A spin-8 Bose gas with collision energies 0, 4, 3, 3, 2, 9, 6, 7, 3: bounds for all particle numbers

N bosons of spin f = 8 share one spatial mode, so each has 17 states. With n_F the number of pairs of total spin F = 0, 2, 4, 6, 8, 10, 12, 14, 16,
H = 4 n₂ + 3 n₄ + 3 n₆ + 2 n₈ + 9 n₁₀ + 6 n₁₂ + 7 n₁₄ + 3 n₁₆.
Bound the ground-state energy E_N for every N, and the energy per pair e = lim 2E_N/N².

After allowing for any numerical error, bounds are rounded outwards (lower ones down, upper ones up), and the certificate's constant and x_F terms down. Gaps and percentages come from the printed numbers, and pair fractions are rounded to sum to 1.

The energy per pair is linear in the fractions x_F of pairs with each F, and any condensate bounds it from above. In one Zeeman state the x_F are squared Clebsch–Gordan coefficients, and the energies are about 3 for |8⟩, 4.935 for |7⟩, 5.050 for |6⟩, 5.986 for |5⟩, 4.756 for |4⟩, 4.572 for |3⟩, 4.458 for |2⟩, 4.511 for |1⟩ and 4.280 for |0⟩. The lowest has x = (0, 0, 0, 0, 0, 0, 0, 0, 1). Among all superpositions of two Zeeman states, the following have the two lowest interior minima. The state √p |1⟩ + √(1 − p) |−1⟩ has at most 4.51144 p² + 4.51144 (1 − p)² + 6.09459 p(1 − p), which is at most 3.7794 at p = 1/2. The state √p |3⟩ + √(1 − p) |1⟩ has at most 4.57224 p² + 4.51144 (1 − p)² + 6.53163 p(1 − p), which is at most 3.9035 at p = 0.488. A search over all 17 amplitudes finds nothing below the best of these, so e ≤ 3.0000, with x ≈ (0, 0, 0, 0, 0, 0, 0, 0, 1.000).

For k = 1, …, 16, the rank-k multipole's square, N + 2 Σ R_k(F) n_F with the 6j symbol R_k(F) = 17{8 8 F; 8 8 k}, isn't negative. So G_k = Σ R_k(F) x_F ≥ −1/(N − 1), which tends to 0. Minimizing over the x_F under such conditions bounds e from below. Start from e ≥ 0 at x₀ = 1, and each time impose the violated one that gains most. Only the closest runners-up are named, and bounds come from the unrounded minima.
1. G₁₁ = (−78660 x₀ + 38985 x₂ − 29325 x₄ + 25845 x₆ − 25074 x₈ + 19861 x₁₀ + 17561 x₁₂ + 1721 x₁₄ + 16 x₁₆)/78660 is −1 there. Imposing G₁₁ ≥ 0 gives e ≥ 2.2580, at x₀ ≈ 0.247 and x₆ ≈ 0.753. In its place, G₅ (which was −1.0) would give 2.1828, G₇ (which was −1.0) would give 2.1127 and G₁₅ (which was −1.0) would give 1.8261.
2. G₇ = (−511290 x₀ − 27807 x₂ + 214705 x₄ − 106035 x₆ − 79875 x₈ + 162565 x₁₀ − 159159 x₁₂ + 200265 x₁₄ + 16900 x₁₆)/511290 is −0.403 there. Imposing G₇ ≥ 0 gives e ≥ 2.8361, at x₄ ≈ 0.317, x₆ ≈ 0.519 and x₈ ≈ 0.164. In its place, G₁ (which was −0.78) would give 2.6047, G₉ (which was −0.42) would give 2.4731 and G₁₃ (which was −0.40) would give 2.4532.
3. G₆ = (136344 x₀ + 33787 x₂ − 57638 x₄ − 14231 x₆ + 48156 x₈ − 12701 x₁₀ − 29146 x₁₂ + 47489 x₁₄ + 10816 x₁₆)/136344 is −0.130 there. Imposing G₆ ≥ 0 gives e ≥ 2.8873, at x₄ ≈ 0.127, x₆ ≈ 0.253, x₈ ≈ 0.113 and x₁₆ ≈ 0.507. In its place, G₄ (which was −0.27) would give 2.8850.
4. G₁₂ ≈ x₀ − 0.4939 x₂ + 0.3465 x₄ − 0.2138 x₆ − 0.008 x₈ + 0.343 x₁₀ + 0.0961 x₁₂ + 0.0055 x₁₄ + 4×10⁻⁵ x₁₆ is −0.0110 there. Imposing G₁₂ ≥ 0 gives e ≥ 2.8978, at x₀ ≈ 0.009, x₄ ≈ 0.126, x₆ ≈ 0.243, x₈ ≈ 0.076 and x₁₆ ≈ 0.546. In its place, G₁₃ (which was −0.023) would give 2.8931.
5. G₁₃ ≈ −x₀ + 0.3969 x₂ − 0.095 x₄ − 0.202 x₆ + 0.354 x₈ + 0.202 x₁₀ + 0.0282 x₁₂ + 0.001 x₁₄ + 5×10⁻⁶ x₁₆ is −0.043 there. Imposing G₁₃ ≥ 0 gives e ≥ 2.9942, at x₀ ≈ 0.0267, x₂ ≈ 0.0571, x₈ ≈ 0.0090, x₁₀ ≈ 0.0044 and x₁₆ ≈ 0.9028. In its place, G₉ (which was −0.034) would give 2.9880.
6. G₁₅ ≈ −x₀ − 0.1754 x₂ + 0.4561 x₄ + 0.3371 x₆ + 0.0952 x₈ + 0.0121 x₁₀ + 0.0006 x₁₂ + 1×10⁻⁵ x₁₄ + 3×10⁻⁸ x₁₆ is −0.0358 there. Imposing G₁₅ ≥ 0 gives e ≥ 2.9983, at x₀ ≈ 0.0003, x₂ ≈ 0.0004, x₆ ≈ 0.0009, x₈ ≈ 0.0010 and x₁₆ ≈ 0.9974. In its place, G₉ (which was −0.0052) would give 2.9964.
All 16 now hold. As Σ x_F = 1,
4 x₂ + 3 x₄ + 3 x₆ + 2 x₈ + 9 x₁₀ + 6 x₁₂ + 7 x₁₄ + 3 x₁₆ ≥ 2.99824 + 6.906 G₁₁ + 7.644 G₁₂ + 3.511 G₁₃ + 0.2254 G₁₅ + 0.15861 x₄ + 0.92442 x₁₀ + 0.62593 x₁₂ + 3.80489 x₁₄,
so for every N, 2.99824 N(N − 1) − 18.2864 N ≤ 2E_N ≤ 3 N(N − 1). This certificate is rounded. The unrounded one, which isn't printed, proves the stronger 2.9983.

Unrounded, the best condensate has, for k ≤ 8, G₁ ≈ 0.89, G₂ ≈ 0.70, G₃ ≈ 0.49, G₄ ≈ 0.30, G₅ ≈ 0.17, G₆ ≈ 0.079, G₇ ≈ 0.033, G₈ ≈ 0.012. Its excess of 0.00176 over 2.99824 comes from the certificate's terms (multiplier times value in the unrounded state), led by 6.906·0.000203 for G₁₁ (80%) and 7.644·3.51×10⁻⁵ for G₁₂ (15%). The other 5% is rounding and smaller terms.

Any q of the bosons have at least the q-particle ground energy, so that energy per pair also bounds e. It can be taken for the plain H, or after subtracting the best multiples of the G_k.
q | levels | e ≥, plain | e ≥, with G_k | gap | time
2 | 9 | 0.0000 | 2.9983 | 0.086% | 3 ms
3 | 41 | 1.9999 | 2.9984 | 0.081% | 0.4 s
4 | 177 | 2.6021 | 2.9987 | 0.066% | 1 s
Gaps are shares of 761/153 − 3.0000, the gain over the mean pair energy. So 2.9987 ≤ e ≤ 3.0000, with the lower bound from the row q = 4, whose own certificate isn't printed.

At finite N, the bounds on E_N are:
N | ≥ (same certificate) | ≥ (linear program at this N) | ≤ (diagonalization) | ≤ (condensate)
4 | −18.6 | 11.1 | 15.7 | 18.0
5 | −15.8 | 20.8 | 29.1 | 30.0
6 | −9.9 | 33.3 | 43.7 | 45.0
8 | 10.8 | 66.7 | 83.2 | 84.0